A ground-state bootstrap for a spin-½ chain with XYY, YYX, YZY and Z terms

Each site n ∈ ℤ has a spin ½, with Pauli matrices Xₙ, Yₙ, Zₙ, and

H = Σₙ [XₙYₙ₊₁Yₙ₊₂ + YₙYₙ₊₁Xₙ₊₂ + YₙZₙ₊₁Yₙ₊₂ + Zₙ].

Without a trial state, bound ⟨YₙZₙ₊₁Yₙ₊₂⟩ and the energy per site, e, in every translation-invariant ground state.

Bounds are rounded outwards (lower ones down, upper ones up). Widths and percentages come from the printed bounds.

A ground state is stationary and no local operator A can lower its energy, so ⟨[H, A]⟩ = 0 and ⟨A†[H, A]⟩ ≥ 0. Here

[H, Xₙ] = 2i(Yₙ − Xₙ₋₂Yₙ₋₁Zₙ − Yₙ₋₂Zₙ₋₁Zₙ − Xₙ₋₁ZₙYₙ₊₁ + Yₙ₋₁YₙYₙ₊₁ − Yₙ₋₁ZₙXₙ₊₁ − ZₙYₙ₊₁Xₙ₊₂ − ZₙZₙ₊₁Yₙ₊₂),
[H, Yₙ] = 2i(−Xₙ + Yₙ₋₂Yₙ₋₁Zₙ − Yₙ₋₁XₙYₙ₊₁ + ZₙYₙ₊₁Yₙ₊₂),
[H, Zₙ] = 2i(Xₙ₋₂Yₙ₋₁Xₙ − Yₙ₋₂Yₙ₋₁Yₙ + Yₙ₋₂Zₙ₋₁Xₙ + Xₙ₋₁XₙYₙ₊₁ + Yₙ₋₁XₙXₙ₊₁ + XₙYₙ₊₁Xₙ₊₂ + XₙZₙ₊₁Yₙ₊₂ − YₙYₙ₊₁Yₙ₊₂).

A semidefinite program over locally translation-invariant density matrices on four spins gives only ⟨YₙZₙ₊₁Yₙ₊₂⟩ ≤ 1. Each line adds one equation, or the real part of one inequality, rescaled and with its strings translated to the origin. It was picked for its gain and brevity, from up to 12 violated ones tried at that step. Its value at the previous optimum and the program's new bound follow.
- A = Z₁Z₂: ⟨X₁Y₂Y₃ + Y₁Y₂X₃ + 2Y₁Z₂Y₃⟩ ≤ 0 (was 2.00), and now ⟨YₙZₙ₊₁Yₙ₊₂⟩ ≤ 0.544.
- A = X₁ − iY₁: ⟨2Z₁ + 2Y₁Y₃ + 3X₁Y₂Y₃ + 3Y₁Y₂X₃ + 4Y₁Z₂Y₃⟩ ≤ −2 (was −0.19), and now ⟨YₙZₙ₊₁Yₙ₊₂⟩ ≤ 0.507.
- A = Y₁ + Y₂ − 2iZ₁Z₂: ⟨Z₁ + 3X₁Y₂Y₃ + 3Y₁Y₂X₃ + 9Y₁Z₂Y₃ + 2Y₁Y₂Z₄ + 2Z₁Y₃Y₄⟩ ≤ 0 (was 1.05), and now ⟨YₙZₙ₊₁Yₙ₊₂⟩ ≤ 0.482.
- A = 2X₁ − 2iY₁ − X₁Z₂: ⟨5Z₁ − 4Z₁Z₂ + 4Y₁Y₃ + 15X₁Y₂Y₃ − 4Y₁X₂Y₃ + 13Y₁Y₂X₃ + 19Y₁Z₂Y₃ − 4X₁Y₂Y₃Z₄ − 4Y₁Z₂Y₃Z₄⟩ ≤ −8 (was −6.71), and now ⟨YₙZₙ₊₁Yₙ₊₂⟩ ≤ 0.471.

Starting afresh from e ≤ 2.001:
- A = X₁X₂ − 2iX₁Y₂ − Y₁Y₂: ⟨4Z₁ + 2Z₁Z₂ + Y₁Y₃ + 4X₁Y₂Y₃ + Y₁X₂Y₃ + 2Y₁Y₂X₃ + 3Y₁Z₂Y₃ + X₁Y₂Y₃Z₄ + Y₁Z₂Y₃Z₄ + Z₁X₂Y₃Y₄⟩ ≤ −2 (was 8.75), and now e ≤ 0.447.
- A = 2Z₁ − Z₁Z₂: ⟨2Y₁Y₃ − 7X₁Y₂Y₃ − 7Y₁Y₂X₃ − 6Y₁Z₂Y₃ + 2X₁Y₂Y₃Z₄ + 2Y₁Y₂X₃Z₄ + 2Y₁Z₂Y₃Z₄⟩ ≥ 0 (was −6.84), and now e ≤ 0.119.
- A = X₂ − 2iY₂ − Z₁X₂: ⟨2Z₁ − 2Z₁Z₂ + 2Y₁Y₃ + 7X₁Y₂Y₃ − 4Y₁X₂Y₃ + 9Y₁Y₂X₃ + 10Y₁Z₂Y₃ − 2Z₁Y₂Y₃X₄ − 2Z₁Y₂Z₃Y₄⟩ ≤ −4 (was 2.10), and now e ≤ −0.023.
No short condition was found that clearly improves ⟨YₙZₙ₊₁Yₙ₊₂⟩ ≥ −1.

The state may be averaged over complex conjugation and over the Pauli strings that commute with H, which settles many equations. With the remaining ones that fit the window (for single strings A within it), and the inequalities of all A on k adjacent spins, the bounds are as follows. Widths are those of e, relative to the estimate |e| ≈ 1.70181 from the trial state below.

spins | k | equations | ⟨YₙZₙ₊₁Yₙ₊₂⟩ | e | width / |e| | time
3 | 1 | 1 | −1 to 0.716 | −2.431 to 0.001 | 143% | 0.06 s
4 | 2 | 5 | −0.992 to 0.371 | −2.001 to −0.460 | 91% | 0.1 s
5 | 3 | 22 | −0.793 to 0.059 | −1.7801 to −0.973 | 47% | 2 s
6 | 3 | 92 | −0.744 to 0.011 | −1.778 to −0.992 | 46% | 23 s

A matrix-product state of bond dimension 32 has ⟨YₙZₙ₊₁Yₙ₊₂⟩ = −0.4023 and proves e ≤ −1.70181. On five spins:

conditions | ⟨YₙZₙ₊₁Yₙ₊₂⟩
equations only | −0.857 to 0.857
equations, k = 1 | −0.857 to 0.375
equations, k = 2 | −0.851 to 0.268
equations, k = 3 | −0.793 to 0.059
e ≤ −1.70181 only | −0.713 to −0.221
equations, k = 3, e ≤ −1.70181 | −0.610 to −0.323

The interval from commutators, of width 0.852, is 1.7 times wider than the one from the trial energy, of width 0.492. On five spins positivity alone gives e ≥ −1.7820, and commutators raise that to −1.7801, closing about 2% of its gap to −1.70181. Without a trial state, the best bounds are −0.744 ≤ ⟨YₙZₙ₊₁Yₙ₊₂⟩ ≤ 0.011 and −1.778 ≤ e ≤ −0.992. They come from the first table's row for six spins. The programs' certificates are not printed.